The hyperfine ground state of a trapped electron with 56 nuclei

A spin 1/2, S₁, has H = Σ A S₁·I (model values, MHz) with 6 × ¹⁹F (I = 1/2, A = 40), 6 × ¹⁹F (I = 1/2, A = 30), 8 × ²³Na (I = 3/2, A = 20), 12 × ¹⁹F (I = 1/2, A = 10) and 24 × ¹⁹F (I = 1/2, A = 1). Bound the lowest energy E₀.

Bounds are rounded outwards (lower ones down, upper ones up), term by term in the sums for δ. Errors come from the printed bounds.

E₀ is at least the sum of the minima of H's parts, and for spins a ≤ b a dot product lies between −a(b+1) and ab. Nucleus by nucleus, E₀ ≥ −6×40×(1/2)×(1/2 + 1) − 6×30×(1/2)×(1/2 + 1) − 8×20×(1/2)×(3/2 + 1) − 12×10×(1/2)×(1/2 + 1) − 24×1×(1/2)×(1/2 + 1) = −623.

Call the groups' total spins S₂ to S₆. A star of bonds has no sign problem, so by Perron–Frobenius the ground state has each at its largest size, K = 6×1/2 = 3 for S₂, 6×1/2 = 3 for S₃, 8×3/2 = 12 for S₄, 12×1/2 = 6 for S₅ and 24×1/2 = 12 for S₆. Lieb–Mattis gives its total spin, S = |3 + 3 + 12 + 6 + 12 − 1/2| = 71/2. The collinear state gives E₀ ≤ −(1/2)×(40×3 + 30×3 + 20×12 + 10×6 + 1×12) = −261, and group by group E₀ ≥ −40×(1/2)×(3 + 1) − 30×(1/2)×(3 + 1) − 20×(1/2)×(12 + 1) − 10×(1/2)×(6 + 1) − 1×(1/2)×(12 + 1) = −311.5.

Slice the couplings into nested layers, each with one coupling to a sum of spins S(…):
  10 S₁·S₂ ≥ −10×(1/2)×(3 + 1) = −20
  10 S₁·S(2,3) ≥ −10×(1/2)×(6 + 1) = −35
  10 S₁·S(2,3,4) ≥ −10×(1/2)×(18 + 1) = −95
  9 S₁·S(2,3,4,5) ≥ −9×(1/2)×(24 + 1) = −112.5
  S₁·S(2…6) ≥ −1×(1/2)×(36 + 1) = −18.5
So E₀ ≥ −281.

For spin 1/2 and A > 0 the ground state has every group up and the central spin down, mixed with single flip-flops. Its energy is −ΣAK/2 − δ, where the secular equation reads δ = Σ A²K/(2ΣAK + 2δ − A). Here 2ΣAK = 1044 and A²K = 40²×3 = 4800, 30²×3 = 2700, 20²×12 = 4800, 10²×6 = 600, 1²×12 = 12. The right side falls with δ, so upper and lower bounds alternate, starting from half the largest A:
  δ ≤ 20 gives δ ≥ 4800/1044 + 2700/1054 + 4800/1064 + 600/1074 + 12/1083 ≥ 4.59 + 2.56 + 4.51 + 0.55 + 0.01 = 12.22
  δ ≥ 12.22 gives δ ≤ 4800/1028.44 + 2700/1038.44 + 4800/1048.44 + 600/1058.44 + 12/1067.44 ≤ 4.67 + 2.61 + 4.58 + 0.57 + 0.02 = 12.45
  δ ≤ 12.45 gives δ ≥ 4800/1028.9 + 2700/1038.9 + 4800/1048.9 + 600/1058.9 + 12/1067.9 ≥ 4.665 + 2.598 + 4.576 + 0.566 + 0.011 = 12.416
  δ ≥ 12.416 gives δ ≤ 4800/1028.832 + 2700/1038.832 + 4800/1048.832 + 600/1058.832 + 12/1067.832 ≤ 4.666 + 2.6 + 4.577 + 0.567 + 0.012 = 12.422
So E₀ ≥ −(1044/4 + 12.422) = −273.422, and E₀ ≤ −273.416.

From above, couple spins of sizes a and b to c (a ⊗ b → c), step by step. In a coupled state Sᵢ acts as gᵢS(X) (projection theorem), with g = 1 at first. Joining X to Y adds the energy G times the product S(X)·S(Y), where G = Σ A gᵢgⱼ over the bonds between them:
  Align S(2,3,4) to 18: g = 1/6 for spin 3 and 2/3 for spin 12.
  Align S(5,6) to 18: g = 1/3 for spin 6 and 2/3 for spin 12.
  S₁ with S(2,3,4), 1/2 ⊗ 18 → 35/2: product (323.75 − 0.75 − 342)/2 = −9.5, G = 40×(1/6) + 30×(1/6) + 20×(2/3) = 25, energy −237.5; g scales by (0.75 − 9.5)/323.75 = −1/37 and 38/37.
  S(1,2,3,4) with S(5,6), 35/2 ⊗ 18 → 71/2: product (1295.75 − 323.75 − 342)/2 = 315, G = 10×(−1/37)×(1/3) + 1×(−1/37)×(2/3) = −4/37, energy −1260/37.
So E₀ ≤ −237.5 − 1260/37 = −20095/74, with S = 71/2.

Diagonalizing 6 states certifies −273.4190 ≤ E₀ ≤ −273.4189 MHz. Measured from the upper end, and relative to the 12.4189 that it gains below the collinear state, the errors are 2815% for nuclei, 307% for groups, 61% for layers, 0.025% for δ's lower bound on E₀ and 15% for the coupled state. At total Sᶻ = 71/2, ⟨Sᶻ⟩ ≈ −0.477 for S₁, 2.991 for S₂, 2.995 for S₃, 11.991 for S₄, 5.999 for S₅ and 12.000 for S₆, which add up to it apart from rounding.